Model of an ion on sidebands of two modes: second level of a sector

A doublet (σz = ±1, σ₊ = σ₋† = |↑⟩⟨↓|) couples to untruncated oscillators a and b. In units of a's quantum,
H = a†a + b†b + 0.1σz + 0.1(a²σ₊ + a†²σ₋) + 0.4(b†σ₊ + bσ₋).
Enclose the second-lowest eigenvalue E among the states that H connects to |1,0,↓⟩ (one quantum in a, none in b).

Bounds are rounded outwards (lower ones down, upper ones up). Gaps and percentage errors come from the printed numbers.

a²σ₊ annihilates |1,0,↓⟩, and b†σ₊ and a†²σ₋ alternately generate |1,0,↓⟩, |1,1,↑⟩, |3,1,↓⟩, |3,2,↑⟩, |5,2,↓⟩, …. In this chain d(n) = ⟨n|H|n⟩ and β(n) = ⟨n−1|H|n⟩², counting sites from 0.
|2j+1,j,↓⟩: d(2j) = (2j+1) + j − 0.1 = 3j + 0.9, β(2j) = 0.01(2j+1)(2j).
|2j+1,j+1,↑⟩: d(2j+1) = (2j+1) + (j+1) + 0.1 = 3j + 2.1, β(2j+1) = 0.16(j+1).
Thus d = 0.9, 2.1, 3.9, 5.1, 6.9, 8.1, 9.9, 11.1, … and β = 0, 0.16, 0.06, 0.32, 0.2, 0.48, 0.42, 0.64, ….

For any weight q > 0, a link can lower the energy by at most qψ(n)² + (β/q)ψ(n−1)², by a completed square. So H ≥ diag R, with R(n) = d(n) − q(n) − β(n+1)/q(n+1) and q(0) = 0. For the tail, q(2j) = 0.5(2j+1) and q(2j+1) = 1.25(j+1) give, for n ≥ 1,
R(2j) = 3j + 0.9 − 0.5(2j+1) − 0.128 = 2j + 0.272,
R(2j+1) = 3j + 2.1 − 1.25(j+1) − 0.02(2j+2) = 1.71j + 0.81.
Beyond site 4, R(n) ≥ R(5) = 4.23 ≥ x = 2.186, so there the pivots of H − x, eliminated inwards by p(n) = d(n) − x − β(n+1)/p(n+1), are at least q(n). From q(5) = 3.75, rounding down:
p(4): 4.714 − 0.48/3.75 → 4.586
p(3): 2.914 − 0.2/4.586 → 2.87
p(2): 1.714 − 0.32/2.87 → 1.602
p(1): −0.086 − 0.06/1.602 → −0.124
p(0): −1.286 + 0.16/0.124 → 0.004
With one negative pivot, Sylvester's law of inertia allows at most one level below x, so E ≥ 2.186.

Cutting the chain after site 4 can only raise each level (Ritz). At x = 2.188, rounding up:
p(4): 4.712 → 4.712
p(3): 2.912 − 0.2/4.712 → 2.87
p(2): 1.712 − 0.32/2.87 → 1.601
p(1): −0.088 − 0.06/1.601 → −0.125
p(0): −1.288 + 0.16/0.125 → −0.008
Two are negative, so E < 2.188.

Likewise, with more digits and enough sites to converge, for levels 1 to 3:
level | uncoupled | lower | upper
1 | 0.9 | 0.7772 | 0.7773
2 | 2.1 | 2.1868 | 2.1869
3 | 3.9 | 3.6993 | 3.6994
Levels 1 and 2 stay at least 1.40 apart.

Levels 1 to 3 have the mean spacing D ≈ 1.46. Each row is a separate certificate, whose pivots keep more digits than the worked ones.
last site kept | lower (pivots) | upper (chain cut there) | gap/D | time
1 | 2.184 | 2.222 | 0.026 | 4 ms
2 | 2.1865 | 2.1891 | 0.0018 | 4 ms
3 | 2.186840 | 2.186906 | 4.5e-5 | 3 ms
4 | 2.18687039 | 2.18687136 | 6.6e-7 | 3 ms
5 | 2.186870740 | 2.186870754 | 9.6e-9 | 4 ms

The uncertified eigenvector's largest weights are 89.2% on |1,1,↑⟩, 8.6% on |1,0,↓⟩ and 2.1% on |3,1,↓⟩, with ⟨a†a⟩ ≈ 1.04, ⟨b†b⟩ ≈ 0.915 and ⟨σz⟩ ≈ 0.786. Second-order perturbation theory about site 1 gives 2.1 + 0.16/1.2 − 0.06/1.8 ≈ 2.200, which is too high by 0.90% of D.